Casimir bounds for spins 5/2 on a triangulated polyhedron with 10 vertices

All 10 sites have spin s = 5/2. H = Σ J Sᵢ·Sⱼ over 24 bonds:
J = 1 on the path 1–2–…–10, 1–6, 1–8, 2–5, 2–6, 2–8, 2–10, 3–5, 3–10, 4–9, 4–10, 5–9, 6–8, 6–9, 7–9, 8–10
Bound E₀, the lowest of its 6.0×10⁷ energies, by splitting H into solvable pieces.

Bounds are rounded outwards (lower ones down, upper ones up). Gaps, the slack and its shares come from the printed numbers.

If H is a sum of pieces, E₀ is at least the sum of their lowest eigenvalues. S(A) sums the spins on the sites A, so S(A)² = Σ s(s+1) + 2Σ Sᵢ·Sⱼ. Two such spins of sizes a and b, coupled to c (written a ⊗ b → c), have S(A)·S(B) = [c(c+1) − a(a+1) − b(b+1)]/2. Images are under the 4 symmetries generated by (5 10)(6 8) and (1 7)(2 9)(3 4).

Minimizing each bond, E₀ ≥ −24×(5/2)×(5/2 + 1) = −210. That would need S₂·S(1,3,5,6,8,10) = −6×8.75 = −52.5, below its minimum −40.

A star is a site with some of its neighbours. A linear program shares the couplings among stars:
  0.5 S₂·S(1,3,5,6,8,10) ≥ −0.5×(5/2)×(15 + 1) = −20; likewise S₉·S(4…8,10)
  0.5 S₆·S(1,2,5,7,8,9) ≥ −0.5×(5/2)×(15 + 1) = −20; likewise S₈·S(1,2,6,7,9,10)
  0.5 S₅·S(2,3,4,6,9) ≥ −0.5×(5/2)×(25/2 + 1) = −16.875; likewise S₁₀·S(2,3,4,8,9)
  0.5 S₃·S(2,4,5,10) ≥ −0.5×(5/2)×(10 + 1) = −13.75; likewise S₄·S(3,5,9,10)
  0.5 S₁·S(2,6,8) ≥ −0.5×(5/2)×(15/2 + 1) = −10.625; likewise S₇·S(6,8,9)
Pairs in several pieces get their full J: 2×0.5 = 1 on 1–2, 1–6, 2–3, 2–5, 2–6, 3–4, 3–5, 5–6, 6–8 (and pairs equivalent by symmetry). So E₀ ≥ −2×20 − 2×20 − 2×16.875 − 2×13.75 − 2×10.625 = −162.5. No weights do better: ⟨Sᵢ·Sⱼ⟩ = −8.75 on 1–2, 6–8, 7–9; −6.25 on 1–6, 1–8, 2–3, 2–5, 2–6, 2–8, 2–10, 3–4, 4–9, 5–6, 5–9, 6–7, 6–9, 7–8, 8–9, 8–10, 9–10; −7.5 on 3–5, 3–10, 4–5, 4–10 obeys all such inequalities at this energy. But it makes S(1,2,6,8)² = 35 + 2×(−2×8.75 − 4×6.25) = −50, below its minimum 0.

Adding triangles and tetrahedra:
  0.25 S(1,2,6)² ≥ 0.25×(1/2)×(3/2) = 0.1875; likewise S(1,2,8)², S(6,7,9)² and S(7,8,9)²
  0.25 S(1,6,8)² ≥ 0.25×(1/2)×(3/2) = 0.1875; likewise S(6,7,8)²
  0.25 S(2,3,5)² ≥ 0.25×(1/2)×(3/2) = 0.1875; likewise S(2,3,10)², S(4,5,9)² and S(4,9,10)²
  0.25 S(2,5,6)² ≥ 0.25×(1/2)×(3/2) = 0.1875; likewise S(2,8,10)², S(5,6,9)² and S(8,9,10)²
  0.25 S(3,4,5)² ≥ 0.25×(1/2)×(3/2) = 0.1875; likewise S(3,4,10)²
Pairs in several pieces get their full J: 2×0.5 = 1 on 1–2, 1–6, 2–3, 2–5, 2–6, 3–4, 3–5, 5–6, 6–8 (and pairs equivalent by symmetry). Subtract the squares' s(s+1) terms, 12×8.75 = 105. So E₀ ≥ 4×0.1875 + 2×0.1875 + 4×0.1875 + 4×0.1875 + 2×0.1875 − 105 = −102. Bicliques such as S(2,9)·S(5,6,8,10) gain nothing.

S(A)², S(B)² and S(A)·S(B) commute, so mixed pieces are solvable too, bonded or not:
  S₅·S(2,3,4,6,9) + (24/125) S(2,3,4,6,9)² is least at 5/2 ⊗ 13/2 → 4: (−75/4) + (24/125)×(195/4) = −939/100 [2 images]
  −(11/125) S(3,4)·S(2,6,8) + (29/500) S(3,4)² + (1/40) S(2,6,8)² is least at 0 ⊗ 1/2 → 1/2: −(11/125)×0 + (29/500)×0 + (1/40)×(3/4) = 3/160 [2 images]
  S₁·S(2,6,8) + (227/1000) S(2,6,8)² is least at 5/2 ⊗ 11/2 → 3: (−65/4) + (227/1000)×(143/4) = −32539/4000 [2 images]
  −(3/25) S₃·S(6,8,9) + (27/1000) S(6,8,9)² is least at 5/2 ⊗ 11/2 → 8: −(3/25)×(55/4) + (27/1000)×(143/4) = −2739/4000 [2 images]
  −(48/125) S₂·S(4,9) + (4/25) S(4,9)² is least at 5/2 ⊗ 3 → 11/2: −(48/125)×(15/2) + (4/25)×12 = −24/25 [2 images]
  −(11/125) S₃·S(6,9) + (29/1000) S(6,9)² is least at 5/2 ⊗ 3 → 11/2: −(11/125)×(15/2) + (29/1000)×12 = −39/125 [4 images]
  −(29/250) S₆·S₈ ≥ −(29/250)×(5/2)×(5/2) = −29/40
Pairs in several pieces get their full J: 2×48/125 + 8/25 − 11/125 = 1 on 2–3; 2×48/125 − 3×11/125 − 3/25 − 48/125 = 0 on 2–4; 227/500 + 48/125 + 29/500 + 27/500 + 1/20 = 1 on 2–6; 2×48/125 − 2×48/125 = 0 on 2–9; 2×48/125 + 2×29/250 = 1 on 3–4; 48/125 − 3×11/125 − 3/25 = 0 on 3–6; 2×227/500 + 2×27/500 + 2×1/20 − 29/250 = 1 on 6–8 (and pairs equivalent by symmetry). Subtract the squares' s(s+1) terms, (2349/500)×(35/4) = 16443/400. So E₀ ≥ −2×939/100 + 2×3/160 − 2×32539/4000 − 2×2739/4000 − 2×24/25 − 4×39/125 − 29/40 − 16443/400 = −40691/500.

Any state's mean energy bounds E₀ from above. A collinear state with 2, 4, 6, 8 down frustrates 2–6, 2–8, 3–5, 3–10, 5–9, 6–8, 7–9, 9–10 and gives −16×6.25 + 8×6.25 = −50. In a coupled state Sᵢ acts as gᵢS(A) (projection theorem), with g = 1 at first. Joining A to B adds the energy K times the product S(A)·S(B), where K = Σ J gᵢgⱼ over the bonds between them:
  Align S(1,5,10) to 15/2: g = 1/3.
  Align S(2,9) to 5: g = 1/2.
  Align S(3,6,8) to 15/2: g = 1/3, inner bonds 1×6.25 = 6.25.
  S(2,9) with S(3,6,8), 5 ⊗ 15/2 → 15/2: product (63.75 − 30 − 63.75)/2 = −15, K = 5×1×(1/3)×(1/2) = 5/6, energy −12.5; g scales by (30 − 15)/63.75 = 4/17 and 13/17.
  S(1,5,10) with S₄, 15/2 ⊗ 5/2 → 5: product (30 − 63.75 − 8.75)/2 = −21.25, K = 2×1×(1/3) = 2/3, energy −85/6; g scales by (63.75 − 21.25)/30 = 17/12 and −5/12.
  S(1,4,5,10) with S₇, 5 ⊗ 5/2 → 15/2: product (63.75 − 30 − 8.75)/2 = 12.5, K = 0, energy 0; g scales by (30 + 12.5)/63.75 = 2/3 and 1/3.
  S(1,4,5,7,10) with S(2,3,6,8,9), 15/2 ⊗ 15/2 → 0: product (0 − 63.75 − 63.75)/2 = −63.75, K = 5×1×(2/17)×(17/54) + 6×1×(13/51)×(17/54) + 1×(−5/18)×(13/51) + 1×(−5/18)×(2/17) + 2×1×(13/51)×(1/3) + 1×(2/17)×(1/3) = 709/918, energy −3545/72.
So E₀ ≤ 6.25 − 12.5 − 85/6 − 3545/72 = −5015/72, with S = 0.

method | certified E₀ | relative gap to −75.163
24 bonds | ≥ −210.000 | 179%
+ 310 stars | ≥ −162.500 | 116%
+ 20 triangles and tetrahedra | ≥ −102.000 | 36%
+ 59 bicliques | ≥ −102.000 | 36%
15 pieces as above | ≥ −81.382 | 8.3%
best mixed pieces found (0.4 s) | ≥ −79.276 | 5.5%
SDP, ⟨O†O⟩ ≥ 0 for O linear in the spins (19 moments, <0.1 s) | ≥ −90.204 | 20%
SDP, O quadratic (344 moments, 0.2 s) | ≥ −77.295 | 2.8%
collinear | ≤ −50.000 | 33%
coupled | ≤ −69.652 | 7.3%
matrix-product state (80 multiplets kept, S = 1, 3 s) | ≤ −75.163 | 0

Uncertified ⟨Sᵢ·Sⱼ⟩, averaged over images, in the matrix-product state (coupled state in brackets): −2.02 (−2.43) on 1–2, −6.24 (−5.27) on 1–6, −2.27 (−0.21) on 2–3, −3.95 (−2.36) on 2–5, −1.60 (−2.50) on 2–6, −2.87 (4.51) on 3–4, −3.71 (−6.10) on 3–5, −3.85 (−5.12) on 5–6, 5.97 (6.25) on 6–8. The last split's slack, −75.163 + 81.382 = 6.219, divides among its pieces by how far their means in that state (from unrounded correlations) exceed their minima:
piece | mean | minimum | share with images
S₁·S(2,6,8) + 0.227 S(2,6,8)² | −7.28 | −32539/4000 | 27%
−0.384 S₂·S(4,9) + 0.16 S(4,9)² | −0.29 | −0.96 | 22%
−0.12 S₃·S(6,8,9) + 0.027 S(6,8,9)² | −0.22 | −2739/4000 | 15%
−0.088 S(3,4)·S(2,6,8) + 0.058 S(3,4)² + 0.025 S(2,6,8)² | 0.40 | 3/160 | 12%
S₅·S(2,3,4,6,9) + 0.192 S(2,3,4,6,9)² | −9.02 | −9.39 | 12%
−0.088 S₃·S(6,9) + 0.029 S(6,9)² | −0.133 | −0.312 | 12%
−0.116 S₆·S₈ | −0.693 | −0.725 | 1%
Rounding makes the shares total 101%.